Raising a lower bound a few operators at a time: 7 electrons in 5 orbitals of nitrogen dioxide with its O1–N–O3 angle at 100°

Nitrogen dioxide (NO₂, SMILES O=N[O], with its heavy atoms numbered from the left), with its O1–N–O3 angle set to 100°. It lies in the yz plane. Bond lengths in Å: O1–N, N–O3 1.18. We keep 7 electrons in 5 localized ROHF/6-31G orbitals of the doublet, and freeze the other 16. Filled in the mean field: 1 = π(N–O3), 2 = πx(O1–N), 3 = πx(N–O3). Half filled: 4 = σ*(O1–N–O3). Empty: 5 = πx*(O1–N–O3).

Let a_p and b_p remove an up and a down electron from orbital p, and E_pq = a_p†a_q + b_p†b_q. Then H = Σ h_pq E_pq + ½ Σ (pq|rs) (E_pq E_rs − δ_qr E_ps) is defined by these rounded integrals, with h_pq = h_qp and (pq|rs) = (qp|rs) = (rs|pq). Any others are set to zero. That can drop small repulsion integrals, apart from their mean field, which we add to h. With that and the rounding, this H is only a model of the active space. Energies are in millihartree.
h11 = −3569, h22 = −3086, h33 = −3500, h44 = −3183, h55 = −3036, h14 = 123, h23 = −135, h25 = 162, h35 = −108
(11|11) = 625, (11|22) = 352, (11|33) = 572, (11|44) = 489, (11|55) = 481, (22|22) = 638, (22|33) = 344, (22|44) = 448, (22|55) = 492, (33|33) = 638, (33|44) = 448, (33|55) = 492, (44|44) = 501, (44|55) = 490, (55|55) = 568
(12|12) = 5, (13|13) = 29, (14|14) = 138, (15|15) = 22, (23|23) = 27, (24|24) = 14, (25|25) = 134, (34|34) = 14, (35|35) = 134, (45|45) = 24
(11|14) = −89, (11|25) = −71, (11|35) = 71, (22|14) = 65, (22|23) = −8, (22|25) = 109, (22|35) = −80, (33|14) = −96, (33|23) = −8, (33|25) = −80, (33|35) = 109, (44|14) = 27, (44|23) = 12, (44|25) = −21, (44|35) = −21, (55|14) = 39, (55|23) = 30, (55|25) = −52, (55|35) = −52
(12|15) = −8, (12|24) = 6, (12|34) = 5, (12|45) = −4, (13|15) = 6, (13|24) = 5, (13|34) = −8, (13|45) = −16, (14|23) = 32, (14|35) = −108, (15|24) = −5, (15|34) = −14, (15|45) = 11, (23|25) = −43, (23|35) = −43, (24|34) = 2, (24|45) = −4, (25|35) = 5, (34|45) = −4

E₀ is the lowest energy of this finite-basis H for 7 electrons with total spin 1/2. ⟨H⟩ is linear in the moments γ_pq = ⟨E_pq⟩ and Γ(pq|rs) = ⟨E_pq E_rs⟩ − δ_qr γ_ps, the spin-free one- and two-electron reduced density matrices (RDMs). As H is real, we can take the state to be real, with γ_pq = γ_qp and Γ(pq|rs) = Γ(rs|pq) = Γ(qp|sr). Minimizing ⟨H⟩ over all values of the moments that meet a chosen set of necessary conditions is a semidefinite program, and gives a lower bound (the variational 2-RDM method, or bootstrap).

Our operators are the excitations E_pq, the triplet excitations M_pq = √6 b_p†a_q, the singlet pairs S_pq = b_q a_p + b_p a_q, the triplet pairs T_pq = √6 a_q a_p, the hole pairs S† and T†, and c_p = √2 a_p and c†. The square roots only clear fractions. Averaging a state over all directions of its spin leaves γ and Γ unchanged, so we always do so, for trial states too. Then γ and Γ determine the averages of our operators' products. Normal ordering gives
⟨E_pq†E_rs⟩ = δ_pr γ_qs + Γ(qp|rs)
⟨M_pq†M_rs⟩ = 3δ_pr γ_qs − Γ(qp|rs) − 2Γ(qs|rp)
⟨S_pq†S_rs⟩ = Γ(pr|qs) + Γ(ps|qr)
⟨T_pq†T_rs⟩ = Γ(pr|qs) − Γ(ps|qr)
For holes, add 2δ_pq w_rs + 2δ_rs w_pq − δ_ps w_rq − δ_rq w_ps to each Γ(pq|rs), where w = δ − γ.

The N-representability conditions that we impose are:
- Sum rules, two for the number of electrons and one for the total spin: Σ γ_pp = 7, Σ_r Γ(pq|rr) = 6γ_pq and Σ Γ(pq|qp) = −12.
- Box bounds: 0 ≤ γ_pp ≤ 2, 0 ≤ Γ(pp|qq) ≤ 4, and any other γ is within ±1 and Γ within ±2.
- ⟨A†A⟩ ≥ 0 for each single operator A above.
- The square O†O has ⟨O†O⟩ ≥ 0 for every real combination O of the operators in a chosen basis, so that their moment matrix ⟨A†B⟩ is positive semidefinite. It has a block for each type of operator, and the constant 1 counts as type E. Complete blocks give the P (S, T), Q (S†, T†) and G (E, M) conditions.

This H is small enough to diagonalize, so we do that first. To make a trial state, we take the main kets of the exact lowest state, and optimize and round their amplitudes. This trial state, which we don't normalize, gives an upper bound. In its kets, pq creates the singlet pair a_p†b_q† + a_q†b_p†, pp creates a_p†b_p†, and a lone p creates a_p†.
ψ = 20|11 22 44 3⟩ − 20|11 33 44 2⟩ + 5|11 22 44 5⟩ − 5|11 33 44 5⟩ + 3|11 44 55 2⟩ − 3|11 44 55 3⟩ − |11 22 55 3⟩ − |11 25 44 3⟩ + |11 35 44 2⟩
Its energy is U ≈ −14108.954, and its correlation energy, counted from the determinant of its most occupied natural orbitals, is 66. The orbitals hold 2.00, 1.45, 1.45, 2.00 and 0.11 electrons, each rounded separately. By the gap we mean U minus the lower bound, and by a gain or loss a rise or fall of the lower bound. We also solve with complete blocks beforehand, and use that bound and E₀ to judge our progress and decide when to stop.

We start with the operators that act only within orbitals {1, 3}, {2, 5} or {4}:
Complete blocks: c, c†
Block E: 1, E11, E13, E22, E25, E31, E33, E44, E52, E55
Block M: M11, M13, M22, M25, M31, M33, M44, M52, M55
Block S: S11, S13, S22, S25, S33, S44, S55
Block S†: S11†, S13†, S22†, S25†, S33†, S44†, S55†
Block T: T13, T25
Block T†: T13†, T25†
The bound is then −19274.

At each step we look for single operators or small groups that would rule out the current minimizer, and shortlist them, mainly by cheap estimates that use ψ. We try each candidate by solving again, and keep the one that raises the bound most per operator. Those that we show or work through are picked afterwards: the winner, and a sample that favours large gains and violations. Choices are made before rounding, and ties or very near ties are broken arbitrarily. Gains, losses and computed bounds follow from the rounded gaps, so a very small gain or loss shows as zero. Moments, matrix entries, weights and other diagnostics are each rounded from unrounded values, so they can disagree in the last digits, or show as zero when small. Numbers are computed in floating point unless they are called proved. Proved bounds are rounded outwards, and the windows between them come from the printed numbers, as do percentages. By the minimizer we mean the optimal moments, taken near their analytic centre if they aren't unique.

The dual solution is a certificate: it writes ⟨H⟩ as the bound plus nonnegative terms, such as weighted squares. A term's slack is its value in ψ, so the slacks add up to the gap and show where the bound, or ψ, falls short. In a tight certificate, an operator's square can therefore have a large weight only if the operator nearly annihilates ψ. A certificate's split into squares isn't unique, so squares that we quote in different places can come from different splits.

Step 1. The gap is 5165. We try 51 candidates, and show 8.
Slack in each block or other part of the certificate, leaving out any that rounds to zero: box bounds 5007, single operators 5, E 10, M 49, S 3, S† 61, c† 30.
Terms with most slack, taking at most one from each block: 216(2 − Γ(14|35)) has 432; 216(2 − Γ(14|53)) has 432; 207(2 − Γ(14|33)) has 414.
(a) The minimizer has Γ(23|44) = −2 (0.89 in ψ; coefficient 24 in ⟨H⟩, counting every term with this moment) and Γ(23|33) = 2 (0.46 in ψ; coefficient −16 in ⟨H⟩). For A = E32, B = E33 and C = E44,
⟨A†A⟩ = γ22 + Γ(23|32) = 0.25
⟨A†B⟩ = γ23 + Γ(23|33) = 2.33, ⟨B†B⟩ = γ33 + Γ(33|33) = 2.98
⟨A†C⟩ = Γ(23|44) = −2, ⟨B†C⟩ = Γ(33|44) = 2.16, ⟨C†C⟩ = γ44 + Γ(44|44) = 2.53
So O = A − 0.7B + 0.7C has ⟨O†O⟩ = −5.2, against 0.82 in ψ.
Adding E32 would constrain Γ(23|52), Γ(23|25), Γ(23|55), Γ(23|44) and 2 more, whose box-bound terms have slack 183 + 161 + 119 + 69 + 49 = 581. It gains 522.
(b) The minimizer has Γ(14|55) = −2 (0.00 in ψ; coefficient 78 in ⟨H⟩) and Γ(35|55) = 2 (−0.01 in ψ; coefficient −104 in ⟨H⟩). For A = E41, B = E55 and C = E53,
⟨A†A⟩ = γ11 + Γ(14|41) = 0.55
⟨A†B⟩ = Γ(14|55) = −2, ⟨B†B⟩ = γ55 + Γ(55|55) = 0.80
⟨A†C⟩ = Γ(14|53) = 2, ⟨B†C⟩ = γ35 + Γ(35|55) = 2.33, ⟨C†C⟩ = γ33 + Γ(35|53) = 1.20
So O = A + B − 0.9C has ⟨O†O⟩ = −9.5, against 1.2 in ψ.
Adding E41 and E53 would constrain Γ(14|53), Γ(14|33), Γ(11|14), Γ(33|35) and 9 more, whose box-bound terms have slack 432 + 414 + 386 + 359 + 1460 = 3051. They gain 2773, and separately they gain 1151 and 1120.
(c) The minimizer has Γ(33|35) = −2 (−0.09 in ψ; coefficient 218 in ⟨H⟩), γ33 = 1.63, γ35 = 0.33, γ55 = 0.43, Γ(33|33) = 1.35, Γ(33|55) = 0.54 and Γ(35|53) = −0.43. For O = M33 − M35,
⟨O†O⟩ = [3γ33 − 3Γ(33|33)] + [3γ55 − 2Γ(33|55) − Γ(35|53)] − 2[3γ35 − 3Γ(33|35)] = 0.84 + 0.64 − 13.98 = −12.50, against 0.9 in ψ.
Adding M35 would constrain Γ(33|35), Γ(22|35), Γ(35|55), Γ(11|35) and 7 more, whose box-bound terms have slack 359 + 348 + 269 + 232 + 519 = 1727. It gains 1067.
Gains from other candidates: E35 → 1245; E41 → 1151; M34 → 184; S14 and S35 → 1315; S14† and S35† → 1669.
We keep E41 and E53.

Step 2. The gap is 2392. We try 50 candidates, and show 14.
Slack by part: box bounds 1955, E 240, M 108, S 3, S† 21, c† 65.
Terms with most slack: 216(2 − Γ(14|35)) has 432; the square of E22 − 0.85 E53 + 0.81 E55 − 2.53 + … with weight 170 has 236; 86(2 − Γ(23|52)) has 183.
(a) The minimizer has Γ(14|35) = 2 (0.00 in ψ; coefficient −216 in ⟨H⟩), γ11 = 1.96, γ55 = 0.25, Γ(14|41) = −1.34 and Γ(35|53) = −0.06. For O = E35 − 0.9 E41,
⟨O†O⟩ = [γ55 + Γ(35|53)] + 0.81[γ11 + Γ(14|41)] − 1.8Γ(14|35) = 0.19 + 0.50 − 3.60 = −2.91, against 0.07 in ψ.
Adding E35 would constrain Γ(14|35), whose box-bound term has slack 432. It gains 560.
(b) The minimizer has Γ(23|44) = −2 (0.89 in ψ; coefficient 24 in ⟨H⟩) and Γ(23|33) = 2 (0.46 in ψ; coefficient −16 in ⟨H⟩). For A = E32, B = E44 and C = E33,
⟨A†A⟩ = γ22 + Γ(23|32) = 0.22
⟨A†B⟩ = Γ(23|44) = −2, ⟨B†B⟩ = γ44 + Γ(44|44) = 2.17
⟨A†C⟩ = γ23 + Γ(23|33) = 2.25, ⟨B†C⟩ = Γ(33|44) = 2.38, ⟨C†C⟩ = γ33 + Γ(33|33) = 3.54
So O = A + 0.7B − 0.6C has ⟨O†O⟩ = −4.9, against 1.1 in ψ.
Adding E32 would constrain Γ(23|52), Γ(23|25), Γ(14|32), Γ(23|55) and 3 more, whose box-bound terms have slack 183 + 161 + 128 + 119 + 119 = 710. It gains 673.
(c) The minimizer has Γ(23|25) = 2 (0.13 in ψ; coefficient −86 in ⟨H⟩), γ22 = 1.64, Γ(22|33) = 2.85, Γ(22|55) = 0.36, Γ(23|32) = −1.41 and Γ(25|52) = −0.18. For O = M25 + M32,
⟨O†O⟩ = [3γ55 − 2Γ(22|55) − Γ(25|52)] + [3γ22 − 2Γ(22|33) − Γ(23|32)] − 6Γ(23|25) = 0.21 + 0.63 − 12.00 = −11.16, against 1.0 in ψ.
Adding M32 would constrain Γ(23|52), Γ(23|25), Γ(23|55), Γ(23|44) and 3 more, whose box-bound terms have slack 183 + 161 + 119 + 69 + 56 = 588. It gains 320.
Gains from other candidates: E14 → 409; E23 → 609; M23 → 337; M34 → 51; M43 → 59; S45 → 98; S14† and S35† → 619; S24† → 40; S35† → 349; S45† → 109; T34† → 33.
We keep E32, which moves an electron from πx(O1–N) to πx(N–O3).

Step 3. The gap is 1719. We try 51 candidates.
Slack by part: box bounds 1246, single operators 5, E 298, M 105, S 3, S† 23, c† 39.
Terms with most slack: 216(2 − Γ(14|35)) has 432; the square of E22 − 0.75 E53 + 0.72 E55 − 2.43 + … with weight 194 has 213.
The off-diagonal moments that lower the minimizer's energy most, relative to ψ, are Γ(14|35) = 2 (0.00 in ψ; coefficient −216 in ⟨H⟩), Γ(33|35) = −1.27 (−0.09 in ψ; coefficient 218 in ⟨H⟩) and Γ(14|53) = 0.75 (0.00 in ψ; coefficient −216 in ⟨H⟩).
As a check, we then solve for each operator not yet in block E, with these gains: E12 → 0; E14 → 537; E15 → 52; E21 → 0; E23 → 128; E24 → 38; E34 → 64; E35 → 564; E42 → 36; E43 → 57; E45 → 126; E51 → 40; E54 → 111.
And for each not yet in block M: M12 → 0; M14 → 142; M15 → 50; M21 → 0; M23 → 20; M24 → 112; M32 → 23; M34 → 51; M35 → 134; M41 → 124; M42 → 118; M43 → 58; M45 → 151; M51 → 40; M53 → 98; M54 → 106.
And for each not yet in block S: S12 → 0; S14 → 110; S15 → 25; S23 → 6; S24 → 7; S34 → 13; S35 → 89; S45 → 99.
And for each not yet in block S†: S12† → 0; S14† → 149; S15† → 28; S23† → 23; S24† → 20; S34† → 32; S35† → 111; S45† → 109.
The best of these is also the best of our candidates. We keep E35, which moves an electron from πx*(O1–N–O3) to πx(N–O3). The new certificate has E35 in the square of E41 − 0.98 E35 − 0.62 E53 − 1.03 + …, with weight 110, and its cross terms with E35 supply all of the coefficient −216 of Γ(14|35) in ⟨H⟩.

Step 4. The gap is 1155. We try 52 candidates, and show 9.
Terms with most slack: 64(2 + Γ(14|23)) has 128; the square of M22 + 0.62 M33 + 0.47 M25 + 0.18 M55 + … with weight 42 has 99; the square of E32 − 0.88 E22 − 0.71 E41 + 2.41 + … with weight 77 has 90.
(a) The minimizer has Γ(14|23) = −2 (0.00 in ψ; coefficient 64 in ⟨H⟩), Γ(13|24) = −2 (0.00 in ψ; coefficient 10 in ⟨H⟩), γ44 = 0.83 (2.00 in ψ), γ11 = 1.87, Γ(11|33) = 3.62, Γ(13|31) = −1.84, Γ(22|44) = 1.55 and Γ(24|42) = −0.79. For O = M24 − M31,
⟨O†O⟩ = [3γ44 − 2Γ(22|44) − Γ(24|42)] + [3γ11 − 2Γ(11|33) − Γ(13|31)] + 2[Γ(13|24) + 2Γ(14|23)] = 0.18 + 0.21 − 12.00 = −11.61, against 3.3 in ψ.
Adding M24 would constrain Γ(14|23), Γ(12|43), Γ(13|24) and Γ(13|42), whose box-bound terms have slack 128 + 20 + 20 + 20 = 188. It gains 125.
(b) The minimizer has γ22 = 1.93, Γ(14|41) = −0.70 and Γ(23|32) = −1.76. For O = E14 + E32,
⟨O†O⟩ = [γ44 + Γ(14|41)] + [γ22 + Γ(23|32)] + 2Γ(14|23) = 0.13 + 0.17 − 4.00 = −3.70, against 0.53 in ψ.
Adding E14 would constrain Γ(14|23), whose box-bound term has slack 128. It gains 339.
Gains from other candidates: E23 → 164; E43 → 57; M14 → 175; M45 → 170; S14 → 129; S14† → 174; S24† → 19.
We keep E14, which moves an electron from σ*(O1–N–O3) to π(N–O3). Since E14 puts an electron into the nearly full π(N–O3), it nearly annihilates ψ, and its square averages to about 0 there. The new certificate has E14 in the square of E14 + 0.6 E22 − 0.46 E35 − 1.8 + …, with weight 184, and its cross terms with E14 supply −168 of the coefficient −216 of Γ(14|53) in ⟨H⟩.

Step 5. The gap is 816. We try 51 candidates, and show 13.
Slack by part: box bounds 686, single operators 1, E 88, M 2, S† 5, c† 34.
Terms with most slack: 32(2 − Γ(13|45)) has 64; 32(2 − Γ(13|54)) has 64; the square of E32 − 0.9 E25 − 0.71 E52 + 0.89 + … with weight 59 has 62.
(a) The minimizer has Γ(15|43) = 2 (0.00 in ψ; coefficient −28 in ⟨H⟩), Γ(13|45) = 2 (0.00 in ψ; coefficient −32 in ⟨H⟩), γ11 = 1.99, γ55 = 0.23, Γ(11|33) = 2.51, Γ(13|31) = −1.25, Γ(44|55) = 0.27 and Γ(45|54) = −0.23. For O = M45 + 0.9 M31,
⟨O†O⟩ = [3γ55 − 2Γ(44|55) − Γ(45|54)] + 0.81[3γ11 − 2Γ(11|33) − Γ(13|31)] − 1.8[Γ(13|45) + 2Γ(15|43)] = 0.38 + 1.78 − 10.80 = −8.64, against 1.4 in ψ.
Adding M45 would constrain Γ(13|45), Γ(13|54) and Γ(15|43), whose box-bound terms have slack 64 + 64 + 56 = 184. It gains 130.
(b) The minimizer has Γ(12|42) = −2 (0.00 in ψ; coefficient 12 in ⟨H⟩). For A = S14† and B = S22†,
⟨A†A⟩ = 2 − γ11 − γ44 + Γ(11|44) + Γ(14|41) = 0
⟨A†B⟩ = 2Γ(12|42) = −4, ⟨B†B⟩ = 4 − 4γ22 + 2Γ(22|22) = 0.15
So O = A + B has ⟨O†O⟩ = −7.9, against 0.16 in ψ.
Adding S14† would constrain Γ(15|45), Γ(13|43), Γ(12|42), Γ(15|42) and Γ(12|45), whose box-bound terms have slack 44 + 32 + 24 + 20 + 16 = 136. It gains 131.
(c) The minimizer has Γ(15|24) = 2 (0.00 in ψ; coefficient −10 in ⟨H⟩) and Γ(12|24) = −2 (0.00 in ψ; coefficient 12 in ⟨H⟩). For A = M41, B = M25 and C = M22,
⟨A†A⟩ = 3γ11 − 2Γ(11|44) − Γ(14|41) = 0.66
⟨A†B⟩ = −Γ(14|25) − 2Γ(15|24) = −3.98, ⟨B†B⟩ = 3γ55 − 2Γ(22|55) − Γ(25|52) = 0.20
⟨A†C⟩ = −2Γ(12|24) − Γ(14|22) = 4.09, ⟨B†C⟩ = 3γ25 − 3Γ(22|25) = 0.25, ⟨C†C⟩ = 3γ22 − 3Γ(22|22) = 0.55
So O = A + 0.8B − 0.7C has ⟨O†O⟩ = −11, against 0.4 in ψ.
Adding M41 would constrain Γ(15|54), Γ(13|34), Γ(12|24), Γ(15|24) and Γ(12|54), whose box-bound terms have slack 44 + 32 + 24 + 20 + 16 = 136. It gains 119.
Gains from other candidates: E23 → 76; E42 → 36; E45 → 125; M14 → 131; M15, M24 and M54 → 228; M34 → 32; S14 → 109; S15 → 10; S35† → 55; T15† → 20.
We keep S14†, which puts a singlet pair into π(N–O3) and σ*(O1–N–O3). Since S14† puts an electron into the nearly full π(N–O3), it nearly annihilates ψ, and its square averages to about 0 there. The new certificate has S14† in the square of S14† + 0.09 S44† + 0.08 S55† − 0.06 S25† + …, with weight 70, and its cross terms with S14† supply all of the coefficient 22 of Γ(15|45) in ⟨H⟩.

In tables, O combines the new operators, and perhaps some already in the basis, so that its square has a negative average at the minimizer.

Step 6. The gap is 685. We try 50 candidates, and show 8.
Off the diagonal, the energy is lowered most by Γ(23|52) = 0.80 (−0.12 in ψ; coefficient −86 in ⟨H⟩), Γ(22|35) = 0.65 (0.17 in ψ; coefficient −160 in ⟨H⟩) and Γ(13|45) = 2 (0.00 in ψ; coefficient −32 in ⟨H⟩).
add | O | ⟨O†O⟩ | in ψ | gain
M14 | M14 − 0.7 M22 + 0.7 M25 | −11 | 0.4 | 131
M41 | M41 + 0.8 M25 − 0.7 M22 | −11 | 0.4 | 119
M45 | M45 + 0.9 M31 | −8.7 | 1.4 | 131
S15† | S13† + S15† | −3.4 | 0 | 20
S23† | S14† + S23† | −7.9 | 0.02 | 109
S35† | S11† + 0.9 S35† | −6.6 | 0.40 | 168
T14† | T14† + 0.9 T25† | −6.8 | 1.2 | 4
T34†, T45† | T13† − T34† + 0.9 T45† | −11 | <0.1 | 97
We keep S35†, which puts a singlet pair into πx(N–O3) and πx*(O1–N–O3). To see why S33† and S35† go together, note that S33†|11 22 44 5⟩ = −2 S35†|11 22 44 3⟩. These kets have amplitudes 5 and 20 in ψ, so they cancel in S33† + 0.5 S35†. Its square averages to 0.030 in ψ, against 0.16 for S33† alone. The new certificate has S35† in the square of S33† + 0.88 S35† − 0.58 S14† + 0.54 S22† + …, with weight 27, and its cross terms with S35† supply all of the coefficient −28 of Γ(15|43) in ⟨H⟩.

Step 7. The gap is 517. We try 51 candidates, and show 11.
Terms with most slack: 32(2 − Γ(13|54)) has 64; 28(2 − Γ(15|34)) has 56.
(a) The minimizer has Γ(12|54) = 2 (0.00 in ψ; coefficient −8 in ⟨H⟩), γ44 = 1.70, γ55 = 0.27, Γ(11|44) = 3.37, Γ(14|41) = −1.66, Γ(14|52) = 0.03, Γ(22|55) = 0.38 and Γ(25|52) = −0.06. For O = M14 + M25,
⟨O†O⟩ = [3γ44 − 2Γ(11|44) − Γ(14|41)] + [3γ55 − 2Γ(22|55) − Γ(25|52)] − 2[2Γ(12|54) + Γ(14|52)] = 0.02 + 0.11 − 8.06 = −7.93, against 0.18 in ψ.
Adding M14 would constrain Γ(15|54), Γ(13|34), Γ(12|24), Γ(15|24) and Γ(12|54), whose box-bound terms have slack 44 + 32 + 24 + 20 + 16 = 136. It gains 132.
(b) The minimizer has Γ(15|24) = 2 (0.00 in ψ; coefficient −10 in ⟨H⟩) and Γ(12|24) = −2 (0.00 in ψ; coefficient 12 in ⟨H⟩). For A = M41, B = M25 and C = M22,
⟨A†A⟩ = 3γ11 − 2Γ(11|44) − Γ(14|41) = 0.86
⟨A†B⟩ = −Γ(14|25) − 2Γ(15|24) = −3.96, ⟨B†B⟩ = 3γ55 − 2Γ(22|55) − Γ(25|52) = 0.13
⟨A†C⟩ = −2Γ(12|24) − Γ(14|22) = 4.06, ⟨B†C⟩ = 3γ25 − 3Γ(22|25) = 0.20, ⟨C†C⟩ = 3γ22 − 3Γ(22|22) = 0.68
So O = A + 0.8B − 0.7C has ⟨O†O⟩ = −11, against 0.4 in ψ.
Adding M41 would constrain Γ(15|54), Γ(13|34), Γ(12|24), Γ(15|24) and Γ(12|54), whose box-bound terms have slack 44 + 32 + 24 + 20 + 16 = 136. It gains 120.
Gains from other candidates: E42 → 35; E43 → 31; E51 → 11; E54 → 38; M35 → 69; S45† → 57; T14 → 2; T23† → 16; T34† and T45† → 95.
We keep M14, which moves an electron from σ*(O1–N–O3) to π(N–O3) and flips its spin.

Step 8. The gap is 385. We try 51 candidates, and show 6.
Terms with most slack: 32(2 − Γ(13|54)) has 64; 28(2 − Γ(15|34)) has 56; the square of E32 − 0.99 E25 − 0.57 E52 + 0.62 + … with weight 78 has 55.
Off the diagonal, the energy is lowered most by Γ(23|52) = 0.77 (−0.12 in ψ; coefficient −86 in ⟨H⟩), Γ(13|45) = 2 (0.00 in ψ; coefficient −32 in ⟨H⟩), Γ(13|54) = 2 (0.00 in ψ; coefficient −32 in ⟨H⟩) and Γ(15|34) = 2 (0.00 in ψ; coefficient −28 in ⟨H⟩).
add | O | ⟨O†O⟩ | in ψ | gain
E42 | E13 + 0.9 E42 | −3.3 | <0.01 | 35
M35 | M35 + 0.9 M44 | −6.9 | 0.19 | 132
S12† | S12† − S13† | −0.73 | 0 | 0
S45† | S13† − 0.9 S45† | −3.6 | 0 | 58
T14, T35 | T35 − 0.6 T14 | −2.6 | 2.3 | 9
T14† | T14† + T25† | −7.7 | 1.5 | 4
We keep M35, which moves an electron from πx*(O1–N–O3) to πx(N–O3) and flips its spin. The new certificate has M35 in the square of M35 + 0.56 M25 + 0.46 M22 + 0.22 M14 + …, with weight 36, and its cross terms with M35 supply all of the coefficient −32 of Γ(13|54) in ⟨H⟩.

Step 9. The gap is 252.9. We try 44 candidates, and show 9.
Terms with most slack: 28(2 − Γ(15|34)) has 56; the square of M35 + 0.63 M25 + 0.5 M22 + 0.46 M55 + … with weight 34 has 29; the square of E25 + 0.92 E22 − 0.39 E32 − 1.72 + … with weight 113 has 24.
Off the diagonal, the energy is lowered most by Γ(13|45) = 2 (0.00 in ψ; coefficient −32 in ⟨H⟩), Γ(15|34) = 2 (0.00 in ψ; coefficient −28 in ⟨H⟩) and Γ(35|35) = −0.38 (−0.14 in ψ; coefficient 134 in ⟨H⟩).
add | O | ⟨O†O⟩ | in ψ | gain
E42 | E13 + 0.9 E42 | −3.3 | <0.01 | 35.5
M21 | M21 + 0.9 M31 | −0.63 | 0.59 | 0.0
M24 | M13 − 0.9 M24 | −10 | 1.3 | 35.8
M32 | M14 − 0.9 M32 | −6.1 | 1.3 | 66.2
M41 | M35 + M41 | −6.7 | 0.19 | 56.3
S45 | S45 − 0.7 S13 | −2.1 | 0.81 | 42.0
S23† | S14† + S23† | −7.8 | 0.02 | 77.3
S45† | S13† − S45† | −4.1 | 0 | 57.2
T14 | T25 + 0.6 T14 | −2.5 | 2.3 | 2.3
We keep S23†, which puts a singlet pair into πx(O1–N) and πx(N–O3). The new certificate has S23† in the square of S25† + 0.59 S35† + 0.47 S22† − 0.4 S23† − 0.12 S14† + …, with weight 106, and its cross terms with S23† supply all of the coefficient 10 of Γ(13|42) in ⟨H⟩.

Step 10. The gap is 175.6. We try 42 candidates, and show 13.
Slack by part: box bounds 114, E 27, M 13, S 1, S† 14, c† 7.
(a) The minimizer has Γ(15|34) = 2 (0.00 in ψ; coefficient −28 in ⟨H⟩), γ44 = 1.42 (2.00 in ψ), γ33 = 1.69, Γ(11|44) = 2.69, Γ(14|35) = 0.30, Γ(14|41) = −1.33, Γ(33|55) = 0.21 and Γ(35|53) = −0.01. For O = M14 + 0.6 M53,
⟨O†O⟩ = [3γ44 − 2Γ(11|44) − Γ(14|41)] + 0.36[3γ33 − 2Γ(33|55) − Γ(35|53)] − 1.2[Γ(14|35) + 2Γ(15|34)] = 0.21 + 1.68 − 5.16 = −3.27, against 1.5 in ψ.
Adding M53 would constrain Γ(15|34), whose box-bound term has slack 56. It gains 56.5.
(b) The minimizer has Γ(12|34) = −2 (0.00 in ψ; coefficient 10 in ⟨H⟩), Γ(14|32) = −0.15, Γ(22|33) = 2.89 and Γ(23|32) = −1.35. For O = M14 − M23,
⟨O†O⟩ = [3γ44 − 2Γ(11|44) − Γ(14|41)] + [3γ33 − 2Γ(22|33) − Γ(23|32)] + 2[2Γ(12|34) + Γ(14|32)] = 0.21 + 0.64 − 8.30 = −7.45, against 1.6 in ψ.
Adding M23 would constrain Γ(12|34) and Γ(24|43), whose box-bound terms have slack 20 + 6 = 26. It gains 43.5.
(c) The minimizer has Γ(15|34) = 2 (0.00 in ψ; coefficient −28 in ⟨H⟩). For A = S13† and B = S45†,
⟨A†A⟩ = 2 − γ11 − γ33 + Γ(11|33) + Γ(13|31) = 0
⟨A†B⟩ = Γ(14|35) + Γ(15|34) = 2.30, ⟨B†B⟩ = 2 − γ44 − γ55 + Γ(44|55) + Γ(45|54) = 0.47
So O = A − 0.9B has ⟨O†O⟩ = −3.8, against 0 in ψ.
Adding S45† would constrain Γ(15|34), whose box-bound term has slack 56. It gains 62.0.
Gains from other candidates: E15 and E43 → 54.9; E45 → 13.6; M32 → 38.8; M41 → 58.3; M42 → 11.5; S24 → 7.8; S45 → 47.0; T24† → 18.2; T35† → 12.7; T45† → 35.5.
We keep S45†, which puts a singlet pair into σ*(O1–N–O3) and πx*(O1–N–O3).

Step 11. The gap is 113.6. We try 39 candidates.
Terms with most slack: 10(2 + Γ(12|34)) has 20; 10(2 + Γ(13|24)) has 20; the square of E35 − 0.89 E14 − 0.75 E22 + 2.05 + … with weight 83 has 16.
Off the diagonal, the energy is lowered most by Γ(13|45) = 2 (0.00 in ψ; coefficient −32 in ⟨H⟩), Γ(14|35) = 0.22 (0.00 in ψ; coefficient −216 in ⟨H⟩), Γ(35|35) = −0.38 (−0.14 in ψ; coefficient 134 in ⟨H⟩) and γ25 = −0.05 (0.04 in ψ; coefficient 324 in ⟨H⟩).
As a check, we then solve for each operator not yet in block E, with these gains: E12 → 0.0; E15 → 0.5; E21 → 0.0; E23 → 15.7; E24 → 16.7; E34 → 0.0; E42 → 17.8; E43 → 0.0; E45 → 13.4; E51 → 0.0; E54 → 6.8.
And for each not yet in block M: M12 → 0.0; M15 → 0.0; M21 → 0.0; M23 → 41.4; M24 → 7.5; M32 → 37.2; M34 → 0.0; M41 → 1.4; M42 → 12.0; M43 → 0.0; M45 → 6.0; M51 → 0.0; M53 → 7.5; M54 → 4.5.
And for each not yet in block S: S12 → 0.0; S14 → 0.3; S15 → 0.0; S23 → 0.1; S24 → 8.1; S34 → 0.0; S35 → 2.9; S45 → 0.0.
And for each not yet in block S†: S12† → 1.4; S15† → 0.7; S24† → 21.7; S34† → 3.0.
And for each not yet in block T†: T12† → 0.0; T14† → 4.0; T15† → 0.1; T23† → 0.2; T24† → 17.7; T34† → 0.1; T35† → 10.0; T45† → 1.1.
The best of these is also the best of our candidates. We keep M23, which moves an electron from πx(N–O3) to πx(O1–N) and flips its spin. The operator M23 + M33 puts an electron into the combination of orbitals φ2 + φ3 (where φ_p is orbital p), which already holds 1.89 electrons. So its square averages to only 0.27 in ψ, against 1.6 for M23 alone. The new certificate has M23 in the square of M25 − 0.96 M33 − 0.89 M23 + 0.12 M14 + …, with weight 23, and its cross terms with M23 supply all of the coefficient 10 of Γ(12|34) in ⟨H⟩.

Step 12. The gap is 72.2. We try 33 candidates, and show 9.
Terms with most slack: 10(2 + Γ(13|24)) has 20; the square of E22 − 0.84 E35 + 0.8 E25 − 2.68 + … with weight 77 has 9; 4.0(2 − Γ(13|45)) has 8.
(a) The minimizer has Γ(12|45) = −2 (0.00 in ψ; coefficient −8 in ⟨H⟩) and Γ(15|42) = 1.98 (0.00 in ψ; coefficient −10 in ⟨H⟩). For A = T14† and B = T25†,
⟨A†A⟩ = 6 − 3γ11 − 3γ44 + Γ(11|44) − Γ(14|41) = 0
⟨A†B⟩ = Γ(12|45) − Γ(15|42) = −3.98, ⟨B†B⟩ = 6 − 3γ22 − 3γ55 + Γ(22|55) − Γ(25|52) = 0.69
So O = A + 0.9B has ⟨O†O⟩ = −6.6, against 1.2 in ψ.
Adding T14† would constrain Γ(12|45), whose box-bound term has slack 4. It gains 4.0.
(b) The minimizer has Γ(13|24) = −2 (0.00 in ψ; coefficient 10 in ⟨H⟩). For A = S12† and B = S34†,
⟨A†A⟩ = 2 − γ11 − γ22 + Γ(11|22) + Γ(12|21) = 0
⟨A†B⟩ = Γ(13|24) + Γ(14|23) = −1.93, ⟨B†B⟩ = 2 − γ33 − γ44 + Γ(33|44) + Γ(34|43) = 0
So O = A + B has ⟨O†O⟩ = −3.9, against less than 0.01 in ψ.
Adding S12† and S34† would constrain Γ(13|24), whose box-bound term has slack 20. They gain 23.6, and separately they gain 0.8 and 3.0.
(c) The minimizer has Γ(13|24) = −2 (0.00 in ψ; coefficient 10 in ⟨H⟩), γ22 = 1.65, γ44 = 1.54, Γ(11|44) = 2.97, Γ(14|23) = 0.07, Γ(14|41) = −1.48, Γ(22|33) = 2.75 and Γ(23|32) = −1.33. For O = M14 − 0.9 M32,
⟨O†O⟩ = [3γ44 − 2Γ(11|44) − Γ(14|41)] + 0.81[3γ22 − 2Γ(22|33) − Γ(23|32)] + 1.8[2Γ(13|24) + Γ(14|23)] = 0.16 + 0.63 − 7.07 = −6.28, against 1.3 in ψ.
Adding M32 would constrain Γ(13|24), whose box-bound term has slack 20. It gains 22.4.
Gains from other candidates: E42 → 18.2; E45 → 10.2; M24 → 6.8; M53 → 2.2; M54 → 4.6; T14 → 3.0.
We keep M32, which moves an electron from πx(O1–N) to πx(N–O3) and flips its spin. The operator M32 + M22 puts an electron into the combination of orbitals φ3 + φ2, which already holds 1.89 electrons. So its square averages to only 0.27 in ψ, against 1.6 for M32 alone. The new certificate has M32 in the square of M25 + M35 + 0.97 M55 + 0.86 M32 + 0.78 M22 − 0.36 M14 + …, with weight 8.1, and its cross terms with M32 supply all of the coefficient 10 of Γ(13|24) in ⟨H⟩.

If a square averages to −v at the minimizer, forcing it up to zero should raise the bound by about kv²/2, where k is its stiffness. A new operator often gains more than that, since it allows other squares too. One extra solve gives the stiffness of every square: 1/k = gᵀ(∇²Φ)⁻¹g, where g is the gradient of that average with respect to the independent moments, and Φ = −μ Σ log det is the interior-point solver's barrier, summed over the blocks and scalar inequalities, at the central path's point with μ = gap/200. These estimates can be a poor guide, so we leave them out at steps where box bounds account for much of the gap, and out of a step's table, or its set of worked examples, if that has an estimate far above the gap.

Step 13. The gap is 49.8. We try 26 candidates, and show 11.
Slack by part: box bounds 12, E 13, M 16, S 1, S† 8.
Terms with most slack: 4.0(2 − Γ(13|45)) has 8; the square of E22 + 0.9 E14 + 0.82 E25 − 2.72 + … with weight 71 has 7.
(a) The minimizer has Γ(12|45) = −2 (0.00 in ψ; coefficient −8 in ⟨H⟩) and Γ(15|42) = 1.98 (0.00 in ψ; coefficient −10 in ⟨H⟩). For A = T14† and B = T25†,
⟨A†A⟩ = 6 − 3γ11 − 3γ44 + Γ(11|44) − Γ(14|41) = 0
⟨A†B⟩ = Γ(12|45) − Γ(15|42) = −3.98, ⟨B†B⟩ = 6 − 3γ22 − 3γ55 + Γ(22|55) − Γ(25|52) = 0.65
So O = A + 0.9B has ⟨O†O⟩ = −6.6, against 1.2 in ψ.
Adding T14† would give the enlarged matrix the lowest eigenvalue −3.7, whose eigenvector's square has stiffness 2.3, which suggests a gain of 16. It gains 4.0.
(b) The minimizer has Γ(13|45) = 2 (0.00 in ψ; coefficient −32 in ⟨H⟩), γ11 = 1.95, γ55 = 0.17, Γ(13|31) = −1.63 and Γ(45|54) = −0.17. For O = E45 − 0.9 E31,
⟨O†O⟩ = [γ55 + Γ(45|54)] + 0.81[γ11 + Γ(13|31)] − 1.8Γ(13|45) = 0.00 + 0.26 − 3.60 = −3.34, against 0.45 in ψ.
Adding E45 would give eigenvalue −1.8 and stiffness 34, so we expect 55, except that a gain can't exceed the gap. It gains 9.9.
(c) The minimizer has γ33 = 1.69 and γ44 = 1.50. For O = E13 − 0.7 E54,
⟨O†O⟩ = [γ33 + Γ(13|31)] + 0.49[γ44 + Γ(45|54)] − 1.4Γ(13|45) = 0.06 + 0.65 − 2.80 = −2.09, against 0.93 in ψ.
Adding E54 would give eigenvalue −1.4 and stiffness 36, so we expect 35. It gains 6.8.
Gains from other candidates: E15 and E34 → 8.0; E23 → 7.9; M45 → 6.5; S12† → 0.9; S24† → 4.4; T14 → 3.0; T14 and T35 → 10.2; T24† → 1.1.
We keep E45, which moves an electron from πx*(O1–N–O3) to σ*(O1–N–O3). The new certificate has E45 in the square of E45 − 0.47 E13 − 0.04 E31, with weight 47.

Step 14. The gap is 39.9. We try 31 candidates, and show 9.
(a) The minimizer has Γ(12|45) = −2 (0.00 in ψ; coefficient −8 in ⟨H⟩) and Γ(15|42) = 1.98 (0.00 in ψ; coefficient −10 in ⟨H⟩). For A = T14† and B = T25†,
⟨A†A⟩ = 6 − 3γ11 − 3γ44 + Γ(11|44) − Γ(14|41) = 0
⟨A†B⟩ = Γ(12|45) − Γ(15|42) = −3.98, ⟨B†B⟩ = 6 − 3γ22 − 3γ55 + Γ(22|55) − Γ(25|52) = 0.60
So O = A + 0.9B has ⟨O†O⟩ = −6.7, against 1.2 in ψ.
Adding T14† would give eigenvalue −3.7 and stiffness 2.8, so we expect 19. It gains 4.0.
(b) The minimizer has γ44 = 1.48 (2.00 in ψ) and Γ(14|32) = −0.20 (0.00 in ψ; coefficient 64 in ⟨H⟩). For A = E14, B = E23 and C = E25,
⟨A†A⟩ = γ44 + Γ(14|41) = 0.06
⟨A†B⟩ = Γ(14|32) = −0.20, ⟨B†B⟩ = γ33 + Γ(23|32) = 0.28
⟨A†C⟩ = Γ(14|52) = 0.04, ⟨B†C⟩ = γ35 + Γ(23|52) = 0.07, ⟨C†C⟩ = γ55 + Γ(25|52) = 0.11
So O = A + 0.6B − 0.4C has ⟨O†O⟩ = −0.13, against 0.24 in ψ.
Adding E23 would give eigenvalue −0.14 and stiffness 460, so we expect 4.5. It gains 7.8.
(c) The minimizer has Γ(22|44) = 2.35 (2.89 in ψ) and Γ(14|32) = −0.20 (0.00 in ψ; coefficient 64 in ⟨H⟩). For A = S13† and B = S24†,
⟨A†A⟩ = 2 − γ11 − γ33 + Γ(11|33) + Γ(13|31) = 0.02
⟨A†B⟩ = Γ(12|34) + Γ(14|32) = −0.21, ⟨B†B⟩ = 2 − γ22 − γ44 + Γ(22|44) + Γ(24|42) = 0
So O = A + B has ⟨O†O⟩ = −0.40, against 0 in ψ.
Adding S24† would give eigenvalue −0.21 and stiffness 220, so we expect 4.9. It gains 4.1.
Gains from other candidates: E12 → 0.3; E21 → 4.0; M21 and M45 → 3.5; M41 → 1.8; M53 → 1.9; T14 → 3.0.
We keep E23, which moves an electron from πx(N–O3) to πx(O1–N).

Step 15. The gap is 32.1. We try 29 candidates, and show 8.
Terms with most slack: the square of S33† + 0.81 S14† + 0.66 S44† + 0.63 S11† + … with weight 25 has 7; the square of M33 − 0.94 M25 + 0.69 M23 + 0.52 M55 + … with weight 18 has 5; the square of E14 + 0.58 E55 + 0.49 E22 − 1.5 + … with weight 78 has 4.3.
(a) The minimizer has Γ(12|45) = −2 (0.00 in ψ; coefficient −8 in ⟨H⟩), Γ(15|42) = 1.98 (0.00 in ψ; coefficient −10 in ⟨H⟩), Γ(11|44) = 2.76, Γ(14|41) = −1.38, Γ(22|55) = 0.15 and Γ(25|52) = −0.05. For O = T25 + 0.6 T14,
⟨O†O⟩ = [Γ(22|55) − Γ(25|52)] + 0.36[Γ(11|44) − Γ(14|41)] + 1.2[Γ(12|45) − Γ(15|42)] = 0.20 + 1.49 − 4.78 = −3.09, against 2.3 in ψ.
Adding T14 would give eigenvalue −2.3 and stiffness 4.1, so we expect 11. It gains 3.0.
(b) The minimizer has Γ(12|45) = −2 (0.00 in ψ; coefficient −8 in ⟨H⟩) and Γ(15|42) = 1.98 (0.00 in ψ; coefficient −10 in ⟨H⟩). For A = T14† and B = T25†,
⟨A†A⟩ = 6 − 3γ11 − 3γ44 + Γ(11|44) − Γ(14|41) = 0
⟨A†B⟩ = Γ(12|45) − Γ(15|42) = −3.98, ⟨B†B⟩ = 6 − 3γ22 − 3γ55 + Γ(22|55) − Γ(25|52) = 0.55
So O = A + 0.9B has ⟨O†O⟩ = −6.7, against 1.2 in ψ.
Adding T14† would give eigenvalue −3.7 and stiffness 3.3, so we expect 23. It gains 3.9.
Gains from other candidates: E21 → 3.9; M15 and M24 → 3.4; M41 → 1.9; M53 → 0.8; S12† → 1.7; S34† → 2.5.
We keep T14†, which puts a triplet pair into π(N–O3) and σ*(O1–N–O3).

Step 16. The gap is 28.16. We try 30 candidates, and show 8.
(a) The minimizer has γ33 = 1.73 (1.45 in ψ) and Γ(33|44) = 2.38 (2.89 in ψ). For A = S34† and B = S13†,
⟨A†A⟩ = 2 − γ33 − γ44 + Γ(33|44) + Γ(34|43) = 0
⟨A†B⟩ = −γ14 + Γ(13|34) + Γ(14|33) = 0.13, ⟨B†B⟩ = 2 − γ11 − γ33 + Γ(11|33) + Γ(13|31) = 0.03
So O = A − 0.9B has ⟨O†O⟩ = −0.21, against 0.001 in ψ.
Adding S34† would give eigenvalue −0.13 and stiffness 250, so we expect 2.1. It gains 2.56.
(b) The minimizer has Γ(13|31) = −1.665 (−1.45 in ψ; coefficient 29 in ⟨H⟩), Γ(13|54) = 0.041 (0.00 in ψ; coefficient −32 in ⟨H⟩), Γ(45|54) = −0.140 (−0.105 in ψ; coefficient 24 in ⟨H⟩), γ33 = 1.735, γ44 = 1.43, γ55 = 0.165, Γ(13|45) = 0.03 and Γ(45|45) = −0.17. For O = E45 − 0.5 E13 + 0.1 E54,
⟨O†O⟩ = [γ55 + Γ(45|54)] + 0.25[γ33 + Γ(13|31)] + 0.01[γ44 + Γ(45|54)] − Γ(13|54) + 0.2Γ(45|45) − 0.1Γ(13|45) = 0.025 + 0.018 + 0.013 − 0.041 − 0.034 − 0.003 = −0.022, against 0.012 in ψ.
Adding E54 would give eigenvalue −0.020 and stiffness 1400, so we expect 0.28. It gains 0.53.
(c) The minimizer has Γ(15|24) = 0.33 (0.00 in ψ; coefficient −10 in ⟨H⟩) and γ22 = 1.72 (1.45 in ψ). For A = S12† and B = S45†,
⟨A†A⟩ = 2 − γ11 − γ22 + Γ(11|22) + Γ(12|21) = 0
⟨A†B⟩ = Γ(14|25) + Γ(15|24) = 0.34, ⟨B†B⟩ = 2 − γ44 − γ55 + Γ(44|55) + Γ(45|54) = 0.52
So O = A − 0.5B has ⟨O†O⟩ = −0.21, against 0 in ψ.
Adding S12† would give eigenvalue −0.17 and stiffness 85, so we expect 1.2. It gains 1.78.
Gains from other candidates: E12 and E43 → 1.85; M41 → 1.95; M53 → 0.89; S24† → 2.10; T24† and T34† → 0.98.
We keep S34†, which puts a singlet pair into πx(N–O3) and σ*(O1–N–O3). The new certificate has S34† in the square of S34† − 0.49 S13† − 0.08 S45†, with weight 31, and its cross terms with S34† supply −31 of the coefficient −192 of Γ(14|33) in ⟨H⟩.

With 17 operators added, the bound is −14134.55 and the gap is 25.60. We stop here to keep the program small.

To judge what completing one block would gain, we can add up kv²/2 over the negative eigenvectors that it would have at the last minimizer:
block | lowest eigenvalue | Σ kv²/2 | gain
E | −0.20 | 4.4 | 5.03
M | −0.26 | 3.1 | 4.50
S | −0.027 | 0.13 | 0.15
S† | −0.23 | 4.8 | 5.68
T | 0.18 | 0 | 0.00
T† | −0.17 | 2.3 | 8.30
Completing every block, which gives all of P, Q and G, would leave a gap of 11.91. Adding the T1 and T2 conditions as well, ⟨O†O + OO†⟩ ≥ 0 for every cubic O, would leave 3.45.

The sum-of-squares certificate for the conditions that we chose, rounded to rational numbers and verified in exact arithmetic, proves E₀ ≥ −14134.56. These are some of its main squares:
weight | operator | slack
175 | E35 − 0.74 E22 − 0.56 E55 + 1.84 + … | 2.2
147 | E25 + 0.52 E22 − 0.32 E23 − 1.01 + … | 0.6
55 | S33† − 0.49 S25† + 0.2 S55† + 0.13 S23† + … | 3.1
52 | S22† + 0.72 S25† + 0.15 S55† − 0.13 S23† + … | 1.5
35 | M25 − 0.47 M33 − 0.36 M23 − 0.24 M22 + … | 3.1
11 | M33 + 0.68 M23 + 0.56 M55 + 0.56 M11 + … | 3.3
Note that S33†|11 22 44 5⟩ = −2 S25†|11 33 44 2⟩. These kets have amplitudes 5 and −20 in ψ, so they cancel in S33† − 0.5 S25†. Its square averages to 0.017 in ψ, against 0.16 for S33† alone.

With the trial state, we have proved −14134.56 ≤ E₀ ≤ −14108.95, a window of 25.61, or 39% of ψ's correlation energy. Our earlier diagonalization gave E₀ ≈ −14110.65, so the lower bound is off by 23.91 and the upper by 1.70.